Ground state of a quantum graph with two independent loops and four Dirichlet ends

The wires are CO of length 1; AB, AC, AD, CE, EH, EJ, GI of length 2; CF, FG, GH, GJ, FO, HO, JO of length 3. On each, the Hamiltonian is −d²/dx². At an end marked O, ψ = 0. At the vertices A to J, ψ is continuous and its outgoing slopes add up to zero. Bound the lowest level λ₁.

Bounds are rounded outwards (lower ones down, upper ones up), and the tabulated energies are rounded up. Gaps come from the printed bounds.

The total length is 36, and cutting AB, AC, AD or GI would isolate a part from O, so rearrangement onto an interval with one free end gives λ₁ ≥ π²/5184 ≥ 0.00190.

The torsion function w solves −w″ = 1. Its vertex values, named after the vertices, obey Σ(own − neighbour's)/ℓ = Σℓ/2, summed over a vertex's wires, of lengths ℓ:

3A − B − C − D = 6
−A + B = 2
−3A + 14C − 3E − 2F = 24
−A + D = 2
−C + 3E − H − J = 6
−2C + 6F − 2G = 27
−2F + 9G − 2H − 3I − 2J = 33
−3E − 2G + 7H = 24
−G + I = 2
−3E − 2G + 7J = 24

So (A, B, C, D, E, F, G, H, I, J) = (600, 652, 340, 652, 484, 442, 635, 478, 687, 478)/26.

wire | ℓ | w, with x from the first end | maximum | ∫w | ∫w²
AB | 2 | 300/13 + 2x − x²/2 | 326/13 at B | 1904/39 | 1192.4
AC | 2 | 300/13 − 4x − x²/2 | 300/13 at A | 1436/39 | 694.6
AD | 2 | 300/13 + 2x − x²/2 | 326/13 at D | 1904/39 | 1192.4
CE | 2 | 170/13 + 49x/13 − x²/2 | 242/13 at E | 1262/39 | 528.7
CF | 3 | 170/13 + 73x/26 − x²/2 | 17.02 at x = 73/26 | 47.37 | 752.0
EH | 2 | 242/13 + 23x/26 − x²/2 | 19.01 at x = 23/26 | 113/3 | 709.4
EJ | 2 | 242/13 + 23x/26 − x²/2 | 19.01 at x = 23/26 | 113/3 | 709.4
FG | 3 | 17 + 155x/39 − x²/2 | 635/26 at G | 837/13 | 1395.9
GH | 3 | 635/26 − 20x/39 − x²/2 | 635/26 at G | 864/13 | 1481.8
GI | 2 | 635/26 + 2x − x²/2 | 687/26 at I | 2009/39 | 1327.5
GJ | 3 | 635/26 − 20x/39 − x²/2 | 635/26 at G | 864/13 | 1481.8
CO | 1 | 170/13 − 327x/26 − x²/2 | 170/13 at C | 6.62 | 58.1
FO | 3 | 17 − 25x/6 − x²/2 | 17 at F | 111/4 | 329.3
HO | 3 | 239/13 − 361x/78 − x²/2 | 239/13 at H | 29.83 | 381.4
JO | 3 | 239/13 − 361x/78 − x²/2 | 239/13 at J | 29.83 | 381.4

For a positive function, the least value of −w″/w is a lower bound (Barta), so λ₁ ≥ 1/max w ≥ 0.03784. As a trial state, w gives λ₁ ≤ ∫w/∫w² ≈ 632.4/12616, at most 0.05013.

Grounding one more vertex (ψ = 0 there) gives a lowest level of at most λ₂. The new torsion function peaks at 24.03 for A, 24.92 for B, 149/7 for C, 24.92 for D, 478/25 for E, 20.83 for F, 21.07 for G, 21.65 for H, 23.07 for I and 21.65 for J. With E grounded it has A = 428/25, B = 478/25, C = 178/25, D = 478/25, F = 304/25, G = 793/50, H = 199/25, I = 893/50, J = 199/25 and peaks at B and at D, so Barta gives λ₂ ≥ 0.0523.

With more digits, the energy of w is 632.365/12616.3 ≈ 0.05012, and its variance is 36/12616.3 − 0.05012² ≈ 0.000341. Temple's bound is 0.05012 − 0.000341/(0.0523 − 0.05012), which leaves nothing. Each further step solves −v″ = w and replaces w by v. The table gives its energy and variance, and Temple's bound both with λ₂ ≥ 0.0523 and with λ₂ ≥ 0.0793, which an exact count of levels proves.

step | upper | variance | lower, with 0.0523 | with 0.0793 | smaller gap/upper | time so far
1 | 0.05013 | 0.000341 | no bound | 0.03843 | 23% | <1 ms
2 | 0.04953 | 4.572×10⁻⁶ | 0.04787 | 0.04937 | 0.32% | 2 ms
3 | 0.0494853 | 6.48×10⁻⁷ | 0.049255 | 0.049463 | 0.045% | 4 ms
4 | 0.0494734 | 2.211×10⁻⁷ | 0.0493951 | 0.0494659 | 0.015% | 6 ms